Relaxation rate of a facilitated spin chain

In equilibrium the sites of an infinite chain independently hold 0 or 1, with probabilities 1/5 and 4/5. Site i is redrawn at rate 1 if at least one of the sets {i + 2} and {i + 1, i + 3} holds only 1's, and is frozen otherwise. Bound the generator's gap Δ.

All bounds are rounded outwards (lower ones down, upper ones up). The percentage width comes from the printed bounds.

Minus the generator is H = Σhᵢ, where hᵢ = g(1 − average over site i), and the rate g depends on the context, which is written with a dot for that site. A site with 111 on its right is always mobile, so that string can spread to free any site, and only constants are invariant.

On 2 free sites (in parentheses) between fixed ones, the nonzero blocks of H are
(00,01,10,11)010 (and 1 more with this spectrum): [[4,−4,0,0], [−1,5,0,−4], [0,0,4,−4], [0,−1,−1,2]]/5, characteristic polynomial x(x − 1)(5x² − 10x + 4), eigenvalues 0, (5 − √5)/5, 1, (5 + √5)/5
(00,10)100 (and 1 more with this spectrum): [[4,−4], [−1,1]]/5, eigenvalues 0, 1
(00,01,10,11)101 (and 2 more with this spectrum): [[8,−4,−4,0], [−1,5,0,−4], [−1,0,5,−4], [0,−1,−1,2]]/5, eigenvalues 0, 1 (×2), 2

On 3 free sites, the slowest blocks of H are
(000,001,010,011,100,101,110,111)010 (and 1 more with this spectrum): [[4,−4,0,0,0,0,0,0], [−1,9,0,−4,0,−4,0,0], [0,0,4,−4,0,0,0,0], [0,−1,−1,6,0,0,0,−4], [0,0,0,0,4,−4,0,0], [0,−1,0,0,−1,6,0,−4], [0,0,0,0,0,0,4,−4], [0,0,0,−1,0,−1,−1,3]]/5, characteristic polynomial x(x − 1)(5x² − 10x + 4)²(5x² − 15x + 8), eigenvalues 0, (5 − √5)/5 (×2), (15 − √65)/10, 1, (5 + √5)/5 (×2), …
(000,010,100,110)100: [[4,−4,0,0], [−1,5,0,−4], [0,0,4,−4], [0,−1,−1,2]]/5, characteristic polynomial x(x − 1)(5x² − 10x + 4), eigenvalues 0, (5 − √5)/5, 1, (5 + √5)/5

A short certificate, checked exactly, is M = 0.4{h₁,h₂} + 0.36{h₂,h₃} + 0.24{h₃,h₄} + 0.42{h₁,h₃} + 0.58{h₂,h₄} + {h₁,h₄} + ΣᵢΣ_P aᵢ(P) Pᵢ ≥ 0, where h = ΣP, with one projector P for each context:
context | a₁, a₂, a₃, a₄ | 1 − Σa
·010 | 0.01, 0.1, 0.19, 0.3 | 0.4
·011 | 0.1, 0, 0.2, 0.3 | 0.4
·101 | 0.4, 0.15, 0.04, 0.01 | 0.4
·110 | 0.29, 0.29, 0.01, 0.01 | 0.4
·111 | 0.5, 0.1, −0.02, 0.02 | 0.4
The anticommutators have total weight 1 at each distance up to 3, as in H², and farther terms commute and have products ≥ 0. So the translates of M add up to at most H² − 0.4H, and Δ ≥ 0.4.

Upper bounds. A test function Σₓe^(ikx)uₓ gives Δ ≤ f/S, its Dirichlet form over its variance, per site. Below, [w] is 1 where the string w occurs and 0 elsewhere. For u = [0] at k = 0, f sums probability × rate × |change|² over one direction of each move that contributes: (1→0)01 16/125 × 1/5 × 1; (1→0)101 64/625 × 1/5 × 1; (1→0)11 64/125 × 1/5 × 1. S is the Fourier sum of the covariances at all distances, and both come from unrounded values. The best few distinct bounds from each length of string, with k the best multiple of π/2 or π/3 for each u:
u | mean | covariance at distance 0, 1, … | k | S | f | Δ ≤
[0] | 1/5 | 4/25 | 0 | 4/25 | 464/3125 | 116/125
[10] | 4/25 | 84/625, −16/625 | π | 116/625 | 2896/15625 | 724/725
[11] | 16/25 | 144/625, 64/625 | 0 | 272/625 | 6848/15625 | 428/425
[101] | 16/125 | 0.112, −256/15625, 64/15625 | π | 2384/15625 | 12176/78125 | 761/745
[111] | 64/125 | 0.250, 0.147, 0.0655 | 0 | 2112/3125 | 58432/78125 | 83/75
[0000] | 1/625 | 0.00160, 0.000317, 24/390625, 4/390625 | 0 | 928/390625 | 1024/390625 | 32/29
[00000] | 1/3125 | 0.000320, 0.0000639, 0.0000127, 2.46×10⁻⁶, … | 0 | 0.000479 | 0.000524 | 1.10
[000000] | 1/15625 | 0.0000640, 0.0000128, 2.56×10⁻⁶, 5.08×10⁻⁷, … | 0 | 23424/244140625 | 1024/9765625 | 200/183
Optimizing u on 2, 3, 7, 9 sites (2, 4, 64, 256 parameters, 0.5 s) gives Δ ≤ 0.924, 0.844, 0.751, 0.740.

Lower bounds. Let εₘ be the least nonzero level of m consecutive terms with the worst fixed boundary. Terms more than 3 apart commute, so their products are ≥ 0, and ‖h‖ ≤ 1. Squaring the block and adding its translates, as Knabe did, then gives Δ ≥ (mεₘ − 3²)/(m − 3), which no length below makes positive. More flexibly, a semidefinite program makes Σᵢⱼhᵢhⱼ/(m − |i − j|) − γΣhᵢ/m + Y⊗1 − 1⊗Y ≥ 0 on the block, where Y acts on the excited states of m − 1 terms, within each class of strings that they connect. Over all translates Y cancels and only distant products are missing, so H² ≥ γH and Δ ≥ γ.
m | largest matrix | εₘ ≥ | that boundary | unknowns in Y | γ | seconds
4 | 16 | 0.5527 | …010 | 156 | 0.545 | 0.1
5 | 32 | 0.5527 | …010 | 684 | 0.552 | 0.3
6 | 64 | 0.5527 | …010 | 2860 | 0.552 | 4
7 | 128 | 0.5527 | …010 | – | not run | 0.06
8 | 256 | 0.5527 | …010 | – | not run | 0.2

What mattered at m = 5. Each version of that inequality is limited by a worst block state (uncertified), whose products at distance 0, 1, … add up to about the best γ, in units of its energy. With Y = 0 it has 10, 21, 3, 26, 40% of its energy on successive terms (averaged over degenerate states), whereas Y forces equal shares.
version | % of its energy in the leading contexts | products by distance | γ
Y = 0 | ·010: 40, ·101: 28, ·011: 22, ·111: 9, the rest: 1 | 1.000, −0.246, 0.182, −0.708, ≈0 | 0.227
no products beyond distance 3 | ·010: 55, ·101: 23, ·110: 22 | 1.000, −0.204, −0.243, ≈0 | 0.552
full | ·010: 56, ·110: 22, ·101: 22 | 1.000, −0.198, −0.249, ≈0, ≈0 | 0.552

So 0.552 ≤ Δ ≤ 0.740, a width of 25% of the upper bound.